Six strictly correlated electrons in a power-law dot

In the continuous plane, six electrons have a density ρ ∝ (1 + r²/4)⁻⁵. Pairs at distance d repel with w = 1/d − 1/√(d² + 16). V is the least mean repulsion of any plan, a joint distribution of the 6 positions with density ρ.

Bounds on V are rounded outwards (lower ones down, upper ones up), and percentages come from the printed numbers unless stated otherwise.

A first bound uses only ∫r²ρ = 6·(4/3) = 8. As Σ_{i<j} d² = 6Σ|r_i|² − |Σr_i|², the mean d² of the 15 pairs is at most (2/5)·8 = 3.2, and since w is falling and convex in d², V is at least 15 times w at that d²: V ≥ 4.96.

Upper bounds. The mean number N(r) within r is 1, 2, … at r = 0.432, 0.653, 0.870, 1.12, 1.50. Cut ρ into 2400 thin annuli of equal weight, deal them into 400 equally likely configurations, optimize each one's angles and rotate it at random. Placing electrons at N(r) = t, 1 + t, 2 + t, … for 0 < t < 1 gives V ≤ 7.7814, the zigzag t, 2 − t, 2 + t, 4 − t, 4 + t, … gives 7.6763, and annealing the deal gives 7.6491 (7 s).

Lower bounds. Suppose w ≥ g = u(r) + u(r′) + Σ_{l≤L} K_l(r, r′) cos lθ at all radii and mutual angles θ, where each kernel K_l is positive semidefinite. Summed over all pairs and self-pairs, its term is a sum of squared multipole moments, which average at least those of ρ (zero for l > 0). So V ≥ 5∫ρu + ½∬ρρK₀ − ½Σ∫ρK_l(r, r). A semidefinite program finds g in 18 radial splines, and interval arithmetic checks it everywhere, lowering it slightly where needed. Gaps to the best plan are relative to its repulsion:
L | unknowns | V ≥ | gap | time | g at r = r′ = 0.87
0 | 171 | 5.5862 | 27% | 5 s | 0.345
1 | 342 | 7.2757 | 4.9% | 7 s | 0.560 + 0.280 cos θ
2 | 513 | 7.6213 | 0.36% | 9 s | 0.673 + 0.428 cos θ + 0.101 cos 2θ
3 | 684 | 7.6424 | 0.088% | 12 s | 0.715 + 0.487 cos θ + 0.142 cos 2θ + 0.025 cos 3θ
4 | 855 | no gain | 0.088% | 15 s | 0.715 + 0.487 cos θ + 0.142 cos 2θ + 0.025 cos 3θ
Terms of g under 0.0005 in size are left out.

So 7.6424 ≤ V ≤ 7.6491. What follows is uncertified. In the best plan, multipole fluctuations account for 11% of the unrounded gap (l = 0), 15% (l = 1) and 10% (l = 2). The rest is any other l, w − g on the plan's pairs, and discretization.

The bound's derivative approximates the Kantorovich potential v = δV/δρ; a trap −v would balance the repulsion. The last three columns are averages over the best plan, for an electron at r and for the count within r:
r | N(r) | ρ | v − v(2.3) | outward force | distance to nearest neighbour | count's variance
0.18 | 0.19 | 1.8 | 3.74 | 1.0 | 0.84 | 0.15
0.33 | 0.61 | 1.7 | 3.52 | 1.8 | 0.81 | 0.24
0.46 | 1.12 | 1.5 | 3.25 | 2.3 | 0.83 | 0.22
0.58 | 1.66 | 1.3 | 2.95 | 2.5 | 0.83 | 0.54
0.7 | 2.22 | 1.1 | 2.64 | 2.6 | 0.84 | 0.55
0.81 | 2.73 | 0.89 | 2.35 | 2.6 | 0.89 | 0.24
0.93 | 3.26 | 0.72 | 2.05 | 2.5 | 0.92 | 0.24
1.1 | 3.92 | 0.51 | 1.65 | 2.2 | 0.97 | 0.59
1.2 | 4.25 | 0.41 | 1.43 | 2.1 | 1.0 | 0.56
1.4 | 4.78 | 0.26 | 1.06 | 1.7 | 1.2 | 0.20
1.8 | 5.44 | 0.098 | 0.481 | 1.2 | 1.4 | 0.25
2.3 | 5.79 | 0.028 | 0 | 0.78 | 1.9 | 0.16

How closely the rounded series for g follow w at r = r′ = 0.87 (rounded and not yet lowered, they can slightly exceed it):
θ | w | L = 1 | L = 2 | L = 4
15° | 4.153 | 0.830 | 1.174 | 1.326
30° | 1.972 | 0.802 | 1.094 | 1.208
45° | 1.255 | 0.758 | 0.976 | 1.042
60° | 0.905 | 0.700 | 0.837 | 0.863
75° | 0.702 | 0.632 | 0.696 | 0.700
90° | 0.574 | 0.560 | 0.572 | 0.573
105° | 0.488 | 0.488 | 0.475 | 0.484
120° | 0.430 | 0.420 | 0.409 | 0.426
150° | 0.365 | 0.318 | 0.353 | 0.364
180° | 0.345 | 0.280 | 0.346 | 0.345

Each program's dual is a relaxed pair distribution. In any plan 6 + 2⟨Σ_{i<j} cos lθ⟩ is a mean square, but these distributions need to keep it nonnegative only for l ≤ L:
l | L = 1 | L = 2 | L = 4 | plan
1 | 0.5 | 0.4 | 0.1 | 0.004
2 | −17 | 1.7 | 2.0 | 2.3
3 | 21 | −5 | 0.3 | 0.02
4 | 18 | 23 | 11 | 12
5 | −9 | 1.2 | 6 | 0.1
6 | 4 | 13 | 6 | 13

Some of the plan's configurations, as radii and angles from the outermost, with their repulsion before rounding:
2.7 at 0°, 1.0 at 135°, 0.99 at 228°, 0.76 at 48°, 0.75 at 314°, 0.13 at 179°: repulsion 7.38
2.1 at 0°, 1.1 at 135°, 1.1 at 232°, 0.69 at 53°, 0.65 at 314°, 0.23 at 178°: repulsion 7.63
1.9 at 0°, 1.4 at 165°, 0.92 at 259°, 0.82 at 79°, 0.51 at 344°, 0.30 at 175°: repulsion 7.65
1.7 at 0°, 1.5 at 174°, 0.89 at 267°, 0.85 at 86°, 0.43 at 354°, 0.36 at 179°: repulsion 7.70
1.6 at 0°, 1.6 at 175°, 0.89 at 267°, 0.85 at 87°, 0.41 at 356°, 0.38 at 179°: repulsion 7.73